An acceptor in a spherical valence band

The Luttinger parameters are γ₁ = 1 and γ₂ = γ₃ = 0.3. With spin-3/2 matrices J, in effective atomic units, H = 0.875p² − 0.3(p·J)² − 1/r. Enclose E, the lowest level with total angular momentum F = 3/2 and odd parity, in the 3D continuum.

Bounds are rounded outwards (lower ones down, upper ones up), and each ε up to which W ≥ 0 is proved is rounded down. Gaps and percentages come from the printed numbers.

The bands' inverse masses are 0.4 and 1.6. The kinetic energy is ½p·Gp for a 12×12 matrix G, whose symmetric choice has eigenvalues −0.2 (×4), 1.3 (×6) and 2.5 (×2). The momenta commute, so 0.6iε_abc J_c can be added to G_ab for free, which makes them 0.4 (×10) and 4 (×2).

The kinetic energy is at least 0.2p², and the sector's lowest Coulomb level has n = 2, so E ≥ −1/(2·0.4·2²) ≥ −0.3125. From above, the trial function r e^(−λr) with nℓ = 2p has ⟨H⟩ = 0.26λ² − 0.5λ, and λ = 0.96 gives E ≤ −0.2403.

To prove E ≥ ε, show that H − ε has no negative eigenvalue. For a share t of the kinetic energy, write H − ε = [t(p² + λ²)/2 − 1/r] + W. The bracket is diagonal in the Sturmians, which are Coulomb functions with the common exponent λ and ⟨1/r⟩ = 1. Its entries are tλn − 1, with n = radial nodes + ℓ + 1, so only the first few are negative. W is a sum of squares ‖Xψ‖². Projecting each Xψ on a few Sturmians can only lower it, and leaves a finite matrix (Bazley–Fox).

Take t = 0.39, λ = 1.25 and ε = −0.3047, so that W = ½p·(G − 0.39)p + 0.0000125. Drop the last term, which is positive. Let c₁ to c₈ be ψ's coefficients on (nℓ) = 2p, 3p, 4p, 4f, 5p, 5f, 6p, 6f. The bracket is nonnegative on all others, and on these it gives
  −0.025c₁² + 0.4625c₂² + 0.95c₃² + 0.95c₄² + 1.4375c₅² + 1.4375c₆² + 1.925c₇² + 1.925c₈².
Projected on n ≤ 5, the term in p·(G − t)p adds
  0.1597(c₁ + 0.4557c₂ − 0.1120c₃ + 3.890c₄ − 0.1980c₅ + 1.719c₆ − 0.1048c₇ + 0.7293c₈)²
  + 0.1851(c₂ + 0.4482c₃ − 0.2708c₄ − 0.4344c₅ + 3.772c₆ − 0.2299c₇ + 1.600c₈)²
  + 0.1727(c₃ − (12√21/91)c₄ + (2√2/99)c₅ − 0.02590c₆ − 0.5129c₇ + (60√21/77)c₈)²
  + 0.2313(c₄ + 0.3339c₆ − 0.009266c₈)²
  + 0.01149(c₅ − (18√21/91)c₆ + (2√7/7)c₇ − (27√42/91)c₈)²
  + 0.2472(c₆ + (√2/3)c₈)²
  + 0.003125(c₇)²
  + 0.1911(c₈)².
The sum has the diagonal 0.135, 0.681, 1.16, 3.67, 1.49, 4.83, 1.99, 4.97. Eliminating c₈ down to c₁ gives the pivots 4.97, 1.96, 4.41, 1.46, 3.46, 1.04, 0.535, 0.025. With no negative pivots, E ≥ −0.3047.

Now every square is projected on n ≤ N + 1. The upper bound is Rayleigh–Ritz's on n ≤ N, with its own λ, and both are checked in interval arithmetic.
N | functions | λ | t | lower | upper | gap/binding | seconds, given λ
2 | 1 | 1.2 | 0.398 | −0.2917 | −0.240 | 0.18 | 0.08
3 | 2 | 1.2 | 0.399 | −0.2910 | −0.240 | 0.18 | 0.1
4 | 4 | 1.2 | 0.398 | −0.29026 | −0.2886 | 0.0057 | 0.1
6 | 8 | 1.2 | 0.398 | −0.290080 | −0.28988 | 6.9e-4 | 0.07
8 | 12 | 1.2 | 0.398 | −0.290038 | −0.289983 | 1.9e-4 | 0.09
11 | 18 | 1.2 | 0.398 | −0.2900213 | −0.2900073 | 4.8e-5 | 0.08
15 | 26 | 1.2 | 0.398 | −0.2900167 | −0.29001444 | 7.8e-6 | 0.09
21 | 38 | 1.2 | 0.398 | −0.29001535 | −0.29001492 | 1.5e-6 | 0.1
29 | 54 | 1.2 | 0.398 | −0.290015052 | −0.290014961 | 3.1e-7 | 0.1
The binding energy obeys 0.290014961 ≤ −E ≤ 0.290015052, and relative gaps use its lower end. The earlier lower bounds fall short of the best upper one by 7.8% (heaviest mass) and 5.1% (the worked projection).

At N = 11 and λ = 1.2, a small t leaves more Sturmians with tλn < 1, and a large t makes W ≥ 0 fail sooner:
t | 1/(tλ) | W ≥ 0 is proved up to ε = | lower
0.04 | 20.8 | −0.0288 | none found
0.1 | 8.33 | −0.0720 | −0.29018
0.2 | 4.17 | −0.1440 | −0.290094
0.39 | 2.14 | −0.2808 | −0.2900233
0.398 | 2.09 | −0.2866 | −0.2900213

The best Ritz function's moments (uncertified), with the first trial's in brackets, are ⟨1/r⟩ ≈ 0.580 (0.480), ⟨r⟩ ≈ 2.18 (2.60) and ⟨p²⟩ ≈ 1.42 (0.922). The weights of ℓ = 1 and 3 are 0.9521 and 0.0479.

Other levels, bounded the same way:
sector | level | lower | upper | level − E ≥ | ≤
F = 3/2, even | 1 | −0.75149 | −0.75145 | −0.46148 | −0.46143
F = 5/2, odd | 1 | −0.18294 | −0.18291 | 0.10707 | 0.10711
F = 5/2, even | 1 | −0.12670 | −0.12669 | 0.16331 | 0.16333

Varying a factor on γ₂ and γ₃:
factor | binding at least | at most
0.3 | 0.14791 | 0.14793
0.6 | 0.18538 | 0.18539
0.9 | 0.25347 | 0.25349
1 | 0.29001 | 0.29002